Weighted clusters for the spin-1 bilinear-biquadratic model on the triangle-decorated body-centred cubic lattice, J = (1, 1), b = 0.5

Spins 1 sit on the infinite body-centred cubic lattice with an extra site joined to both ends of every bond. Its 3D cell has five sites (A, B1 to B4), and A(1,0,0) is A shifted by (1,0,0) cells. Each cell's twelve bonds form two symmetry classes:
class 1, J₁ = 1: A–A(1,0,0), A–A(0,1,0), A–A(0,0,1), A–A(1,1,1) (original bonds, making a connected net)
class 2, J₂ = 1: A–B1, A–B1(0,0,−1), A–B2, A–B2(1,0,0), A–B3, A–B3(−1,−1,−1), A–B4, A–B4(0,1,0) (making a connected net)
H = Σ J [Sᵢ·Sⱼ + b (Sᵢ·Sⱼ)²] counts each bond once, with b = 0.5 and ħ = 1. Bound the ground-state energy per site, e.

Bounds are rounded outwards (lower ones down, upper ones up), and a tiny safety margin can shift even round values. Unless stated otherwise, gaps and percentages come from the printed numbers.

Let c₁, c₂ be the means of ⟨S·S⟩ over each class and q₁, q₂ those of ⟨(S·S)²⟩ over each class. Then e = 0.8 c₁ + 1.6 c₂ + 0.4 q₁ + 0.8 q₂. One bond has S·S = −2, −1, 1 at total spin 0, 1, 2, with levels 0, −0.5, 1.5. Term by term, e ≥ −(12/5) × 0.5 = −1.2000.

Any state bounds e from above. These repeat a unit along the given cell vectors, perhaps with commuting or disjoint gates on top, so that interval arithmetic can evaluate them on the infinite lattice.
optimized unit | repeated by | e ≤
ten unentangled spins | (1,1,0) (1,0,1) (0,1,1) | 0.6353
one 10-site cluster | (1,1,0) (1,0,1) (0,1,1) | 0.5573
one 10-site cluster joined by two 3-site gates | (1,1,0) (1,0,1) (0,1,1) | 0.5191

For Anderson's cluster bound, spread one cell's total couplings, 4 for c₁, 8 for c₂, 2 for q₁ and 4 for q₂, over the matching terms in a cluster, to make an operator W. Averaged over its symmetry copies, ⟨W⟩ = 5e in the ground state, so e ≥ λ/5 for its lowest eigenvalue λ. The weights can be tuned, and other terms added with weights that cancel over equivalent places, since neither changes that average. These are six of 43 clusters tried with tuned weights, each the best trade-off of bound and simplicity in its size range, except V, picked as a weaker contrast:
I, a triangle with one of its 28 neighbours: A, B1, A(0,0,1), B2
II, A with four of its 16 neighbours: A, B2, A(−1,0,0), B2(1,0,0), A(1,0,0)
III, a class-2 bond with five of its 15 neighbours: A, B1, A(0,0,1), B2, A(−1,0,0), B2(1,0,0), A(1,0,0)
IV, A with seven of its 16 neighbours: A, B2, B1, B4(0,1,0), B3(−1,−1,−1), A(0,1,0), A(0,0,1), A(−1,−1,−1)
V, a class-1 bond with four of its 29 neighbours and two further sites: A, A(1,0,0), B2, B2(2,0,0), A(−1,0,0), A(2,0,0), B2(−1,0,0), B2(3,0,0)
VI, A with nine of its 16 neighbours: A, B2, A(−1,0,0), B2(1,0,0), B1, B4(0,1,0), B3(−1,−1,−1), A(0,1,0), A(0,0,1), A(−1,−1,−1)

The table has certified lower bounds on e, with the number of free weights in brackets. The gap is from a row's best bound to the best trial state's energy, relative to 1.0809, that state's depth below the infinite-temperature energy 1.6.
cluster | sites | bonds by class | equal weights | tuned weights | added pair terms | added four-site terms | gap | seconds
I | 4 | 1+3 | −0.7561 | −0.5404 (4) | none free | none free | 98% | 0.1
II | 5 | 2+4 | −0.5404 | −0.3128 (2) | none free | none free | 77% | 0.2
III | 7 | 3+6 | −0.3444 | 0.0039 (14) | 0.0039 (20) | 0.0039 (38) | 48% | 0.6
IV | 8 | 3+7 | −0.2688 | 0.1111 (4) | none free | none free | 38% | 0.9
V | 8 | 3+6 | −0.5550 | −0.4225 (6) | −0.4109 (10) | −0.4068 (16) | 86% | 1
VI | 10 | 4+9 | −0.2033 | 0.2110 (10) | 0.2132 (16) | not run | 28% | 37
On VI, tuned weights close 57% of the gap from −0.2033 and added pair terms 0.30%. The 7 sites of III beat the 8 of V by 0.4107.

Number the sites of VI from 1 to 10. Each row's terms share its weight evenly.
for | terms | equal weight | mean in a ground state of that W | tuned weight
c₁ | 1–3 | 1 | −0.622 | 0.9992
c₁ | 1–8, 1–9, 1–10 | 3 | −0.622 | 3.0008
c₂ | 1–2 | 8/9 | −0.573 | 1.5052
c₂ | 1–4 | 8/9 | −0.926 | 1.1722
c₂ | 1–5, 1–6, 1–7 | 8/3 | −0.573 | 4.5086
c₂ | 2–3 | 8/9 | −1.000 | 0.2029
c₂ | 5–9, 6–8, 7–10 | 8/3 | −1.000 | 0.6111
q₁ | 1–3 | 0.5 | 1.414 | 0.5003
q₁ | 1–8, 1–9, 1–10 | 1.5 | 1.414 | 1.4997
q₂ | 1–2 | 4/9 | 1.389 | 0.8267
q₂ | 1–4 | 4/9 | 1.823 | 1.1858
q₂ | 1–5, 1–6, 1–7 | 4/3 | 1.389 | 2.4677
q₂ | 2–3 | 4/9 | 1.000 | −0.1211
q₂ | 5–9, 6–8, 7–10 | 4/3 | 1.000 | −0.3591
Equal weights let c₂ be −1.000 on 2–3 but −0.573 on the equivalent 1–2. Tuning gives these two terms the weights 0.20 and 1.5, and both means become −0.687 in a mixture of the tuned W's lowest states. For total Sᶻ = 5, 6, 7, 8, 9, W's lowest levels are 1.0549, 1.0549, 1.0549, 1.1917, 5.5184, and no other sector goes below the least of them. With these rounded weights, interval Cholesky factorization proves W ≥ 1.0549, so e ≥ 0.2109. The table's 0.2110 comes from a separate certificate, with the weights tuned to seven decimals.

That optimum still tells apart operators that the lattice makes equivalent. Added terms equalize the sets (a), (b) and (c) in turn, each the best of up to four tried, using three of the six further free weights.
set | added terms | mean just before its turn | weight
(a) | (S·S)² on 4–8, 4–9, 4–10 | 1.136 | −0.092
(a) | (S·S)² on 5–8, 5–10, 6–9, 6–10, 7–8, 7–9 | 1.199 | 0.092
(b) | (S·S)² on 4–5, 4–6, 4–7 | 1.134 | −0.111
(b) | (S·S)² on 5–6, 5–7, 6–7 | 1.196 | 0.111
(c) | S·S on 4–8, 4–9, 4–10 | 0.461 | 0.014
(c) | S·S on 5–8, 5–10, 6–9, 6–10, 7–8, 7–9 | 0.396 | −0.014
The 14 earlier weights are now 1.005, 2.995, 1.45, 1.237, 4.483, 0.193, 0.637, 0.528, 1.472, 0.797, 1.125, 2.541, −0.13, −0.333. With this rounding, W ≥ 1.0610, so e ≥ 0.2122, a gain of 0.0013. With unrounded weights, the three steps bring 38.2%, 54.5% and 7.3% of the gain. The table's 0.2132 comes from a separate certificate, with all 16 free weights tuned to seven decimals.

The best lower bound is the table's entry for VI with added pair terms, whose certificate isn't printed. So 0.2132 ≤ e ≤ 0.5191, which is 0.1162 to 0.4221 below the unentangled state's 0.6353.
uncertified mean | optimum of cluster VI | best trial state | difference × coefficient in e
c₁ | −0.4994 | −0.4714 | 0.0224
c₂ | −0.6815 | −0.5458 | 0.2171
q₁ | 1.4078 | 1.4929 | 0.0340
q₂ | 1.4250 | 1.4655 | 0.0324
The last column adds up to 0.3059, which is cluster VI's gap.

Retuning cluster IV, without added terms, at other values of b gives these bounds, beside its uncertified means:
b | e ≥ | c₁ | c₂ | q₁ | q₂
−0.1 | −2.0858 | −0.37 | −0.85 | 1.54 | 1.89
0.1 | −1.2959 | −0.45 | −0.82 | 1.40 | 1.63
0.3 | −0.5731 | −0.50 | −0.77 | 1.40 | 1.50
0.7 | 0.7581 | −0.50 | −0.66 | 1.37 | 1.29
0.9 | 1.3749 | −0.45 | −0.61 | 1.33 | 1.22
1.3 | 2.4160 | −0.17 | −0.39 | 1.03 | 1.02
Used as a trial state at another b, the original ground state has energy e + (0.8 q₁ + 1.6 q₂)(b − 0.5), which can't be below that row's bound. Since e ≤ 0.5191, b = −0.1 gives 0.8 q₁ + 1.6 q₂ ≤ (−2.0858 − 0.5191)/(−0.6) ≤ 4.342.